Ground state of 14 particles with the Coulomb repulsion 1/r in an annulus

14 identical classical particles are confined to the flat annulus 0.5 ≤ ρ ≤ 1. Each of the 91 pairs adds v = 1/r, with r the straight-line distance. Enclose the lowest energy E₀ over all configurations.

Bounds, including the cost of any other n, are rounded outwards (lower ones down, upper ones up). Gaps come from the printed bounds.

The tangent in r² at r = 1.47 gives v ≥ 1.0204 − 0.15741r² (rounded outwards). All points lie in a ball of squared radius 1, so Σ_pairs r² ≤ 196, and E₀ ≥ 62.0. A regular 14-gon at ρ = 1 has the distances 0.445, 0.868, 1.247, 1.564, 1.802, 1.95, 2. Unrounded, they give v = 2.24698, 1.15238, 0.801938, 0.639524, 0.554958, 0.512858, 0.500000, so E₀ ≤ 86.221.

The best of 600 numerical descents (one mirror line), with its particles grouped by ρ, and with distances and energies from the unrounded positions:
particles | ρ | azimuths φ (°) | nearest r | Σv within
1 | 0.5 | 153 | 0.537 | 0
13 | 1 | 0 27 53 81 108 137 169 199 226 253 280 307 333 | 0.46 to 0.5 | 72.4963
Pairs between rows add 13.6568. The total, verified and rounded up, gives E₀ ≤ 86.154.

Let K(x, x′) = Σ_m K_m(ρ, ρ′) cos m(φ − φ′). If each K_m is a positive semidefinite form in a few functions of ρ, then Σ_ij K, with i = j included, is a sum of squares. Subtracting it and sharing the one-body terms among the pairs gives E₀ ≥ 91 min [v − 2K(x, x′) + W(x) + W(x′)] with W = −K(x, x)/13. With functions adapted to the trial configuration above, a semidefinite program picks K at sampled positions, and the minimum is then bounded rigorously on small cells that cover all positions. Its dual, the relaxed optimum, is a pair distribution that no configuration need have. The table gives its (uncertified) particle count and mean ρ in zones cut midway between the rows above, omitting zones with under 0.01 and merging neighbours whose means nearly coincide. Gaps are relative to 14a|v′(a)| = 30.0, with a = 0.466 the median nearest distance.
functions for m = 0, 1, … | relaxed optimum | lower bound | gap | seconds
3 1 1 1 | 14 at 1 | 76.0 | 34% | 3.6
3 2 2 1 1 1 | 0.01 at 0.62, 13.99 at 1 | 81.95 | 14% | 4.0
4 3 3 2 2 2 1 1 1 1 | 14 at 1 | 85.815 | 1.1% | 5.6
5 4 4 4 3 3 3 2 2 2 1 1 1 1 1 | 1 at 0.5, 13 at 1 | 86.104 | 0.17% | 6.2
6 5 5 5 5 5 5 4 4 4 3 3 3 2 2 2 1 1 1 1 1 | 1 at 0.5, 13 at 1 | 86.107 | 0.16% | 6.4

A harmonic costs nothing on a thin ring where its own sum vanishes. On the trial's largest row, the unrounded angles give Σ_ij cos m(φ − φ′) = 0.16, 0.05, 0.02, 0.01, 0.01, 0.01, 0.01, 0.04, 0.15, 0.62, 2.81, 14.89, 115.58, 35 for m = 1 to 14. Of the best kernel's gap of 0.047 (with shares from unrounded values), 59% is the trial's Σ_ij K, led by m = 12 (15%), m = 1 (13%), m = 11 (12%) and m = 10 (7%). Passing from sampled positions to whole cells loses 10%, and the rest is pairs above the minimum.

The number n of particles with ρ < 0.75 is 1 in the trial and 1 in the best kernel's relaxed optimum. Once n is fixed, pairs with two, one or no particles there can have separate minima. For n = 1 a new kernel gives 13 × 0.949301 + 78 × 0.945684 ≥ 86.104. One more kernel is made for n = 0 and one for n = 2 to 14 together (17 s in all), and each n takes the best bound from any kernel, the earlier ones included:
n | E, at least
0 | 86.216
1 | 86.107
2 | 86.397
3 | 86.882
4 to 14 | 87.196
Every ground state thus has n = 1, and any other n costs at least 0.062 more. In all, 86.107 ≤ E₀ ≤ 86.154, a gap of 0.16% against the tangent's 81%.